Gap of a valence-bond solid of spins 2 and 3

An infinite chain repeats the sites A, B, C, of spins 2, 2, 3. H = Σhᵢ has P(4) on AB, P(3) + 3P(4) + 9P(5) on BC and P(3) + 3P(4) + 9P(5) on CA, where P(J) projects two neighbours on total spin J. Bound the bulk gap Δ.

All bounds are rounded outwards (lower ones down, upper ones up). The percentage width comes from the printed bounds, as does the percentage after “at least”, which is rounded down.

The ground state Ω has n = 1, 3, 3 spin-½ singlets on AB, BC, CA, which caps J at 3, 2, 2, and is unique by the AKLT argument. With x = Sᵢ·Sᵢ₊₁:
AB: J = 0, 1, 2, 3, 4 has x = −6, −5, −3, 0, 4, so h = (x + 6)(x + 5)(x + 3)x/2520
BC, CA: J = 1, 2, 3, 4, 5 has x = −8, −6, −3, 1, 6, so h = (x + 8)(x + 6)(5x² − 26x + 381)/7560

Upper bounds. The single mode ΣuᵢSᵢᶻΩ is orthogonal to Ω. Sᵢᶻ raises a bond's total spin J by at most 1, so the bond costs K|uᵢ − uᵢ₊₁|², with K the product of the top J's probability, the mean squared matrix element and the first penalty. Correlations are ⟨SᵢᶻSⱼᶻ⟩ = (Sᵢ+1)(Sⱼ+1)/3 times −n/(n+2) for each bond between.
bond | J: probability | squared element | K | −n/(n+2)
AB | 0: 1/10, 1: 27/100, 2: 7/20, 3: 7/25 | 3 → 4: 3/7 | 3/25 | −1/3
BC | 1: 3/5, 2: 2/5 | 2 → 3: 6/5 | 12/25 | −3/5
CA | 1: 3/5, 2: 2/5 | 2 → 3: 6/5 | 12/25 | −3/5
For uᵢ = (−1)ⁱ a cell has energy 108/25 and squared norm 334/11, so Δ ≤ 594/4175. Multiplying uᵢ by 4, 4, 1 on A, B, C changes these to 792/25 and 2524/11, so Δ ≤ 0.139. Optimizing a plane wave that alters Ω's matrix-product tensors on 1, 2, 3 sites (22, 104, 614 parameters, 3 s) gives Δ ≤ 0.139, 0.1106, 0.1089 at a phase per cell of π. On 2 sites, waves with Sᶻ = 0, 1, 2 give 0.1106, 0.1106, 0.314.

On three sites the penalized spins of the two bonds overlap by 6j symbols. The lowest sectors of h₁ + h₂ with several states in which both bonds can be penalized:
sites | total spin | bond spins | overlaps | least nonzero level
ABC | 1 | 4 × 3 | [[1/√70]] | 70E² − 140E + 69 = 0, E = (70 − √70)/70
ABC | 2 | 4 × 3,4 | [[√21/14,1/14]] | 98E³ − 490E² + 674E − 261 = 0, E = 0.6694
ABC | 3 | 4 × 3,4,5 | [[√385/35,√55/35,√5/70]] | 980E⁴ − 13720E³ + 50511E² − 59628E + 16929 = 0, E = 0.4122
ABC | 4 | 4 × 3,4,5 | [[√231/21,3/7,1/√84]] | 588E⁴ − 8232E³ + 29881E² − 31620E + 4455 = 0, E = 0.1657
BCA | 1 | 3 × 3 | [[2/5]] | 3/5
BCA | 2 | 3,4 × 3,4 | [[7/10,√21/14], [√21/14,1/14]] | (35E² − 108E + 18)(35E² − 172E + 180) = 0, E = (54 − 3√254)/35
BCA | 3 | 3,4,5 × 3,4,5 | [[19/60,√7/4,√77/42], [√7/4,41/140,√11/70], [√77/42,√11/70,1/210]] | (14700E² − 172900E + 364653)(14700E³ − 209300E² + 739713E − 486000) = 0, E = 0.8486
BCA | 4 | 3,4,5 × 3,4,5 | [[−7/12,√231/28,√11/6], [√231/28,87/140,3√21/70], [√11/6,3√21/70,1/30]] | (420E² − 4796E + 8727)(420E² − 6124E + 19515) = 0, E = 2.271
CAB has the same least levels as ABC.
Over all sectors, listed or not, the nonzero levels are at least 0.1656 on ABC and CAB; 0.1767 on BCA. As H² ≥ Σ(hᵢ + hᵢ₊₁)² − Σhᵢ², and h² is at most its largest weight times h, H² ≥ γH holds with γ, set by BC, equal to 0.1656 + 0.1767 − 9, which is not positive.

Lower bounds. Let εₘ be the least nonzero level of m consecutive terms with open ends. Terms more than 1 apart commute, so their products are ≥ 0, and ‖h‖ ≤ 9. Squaring the block and adding its translates, as Knabe did, then gives Δ ≥ (mεₘ − 9)/(m − 1), which no length below makes positive. More flexibly, a semidefinite program makes Σᵢⱼhᵢhⱼ/(m − |i − j|) − γΣhᵢ/m + Y⊗1 − 1⊗Y ≥ 0 on the block, where Y acts on the excited states of m − 1 terms, within each total spin. Over all translates Y cancels and only distant products are missing, so H² ≥ γH and Δ ≥ γ.
m | largest matrix | εₘ ≥ | its total spin and sites | unknowns in Y | γ | seconds
2 | 5 | 0.1656 | 4, ABC | 7 | fails (≈ −0.77) | 0.07
3 | 22 | 0.1548 | 2, ABCA | 126 | fails (≈ −0.018) | 0.3
4 | 97 | 0.1269 | 4, ABCAB | 2688 | 0.1014 | 9.9
5 | 433 | 0.1311 | 1, ABCABC | – | not run | 2

What mattered at m = 4. Each version of that inequality is limited by a worst block state (uncertified), whose products at distance 0, 1, … add up to about the best γ, in units of its energy. With Y = 0 it has 15, 35, 35, 15% of its energy on successive terms, whereas Y forces equal shares, on average over where the block starts.
version | % of its energy in the leading parts of h | products by distance | γ
Y = 0 | BC(3): 33, CA(3): 33, AB(4): 30, BC(4): 2, the rest: 2 | 1.082, −1.390, 0.197, 0.001 | none
no products beyond distance 1 | AB(4): 32, BC(3): 30, CA(3): 30, BC(4): 4, the rest: 4 | 1.148, −1.352 | none
full | BC(3): 34, CA(3): 34, AB(4): 28, BC(4): 2, the rest: 2 | 1.062, −1.120, 0.156, 0.003 | 0.1014

So 0.1014 ≤ Δ ≤ 0.1089, a width of 6.9% of the upper bound. The bound from the best explicit u above is too high by at least 27%.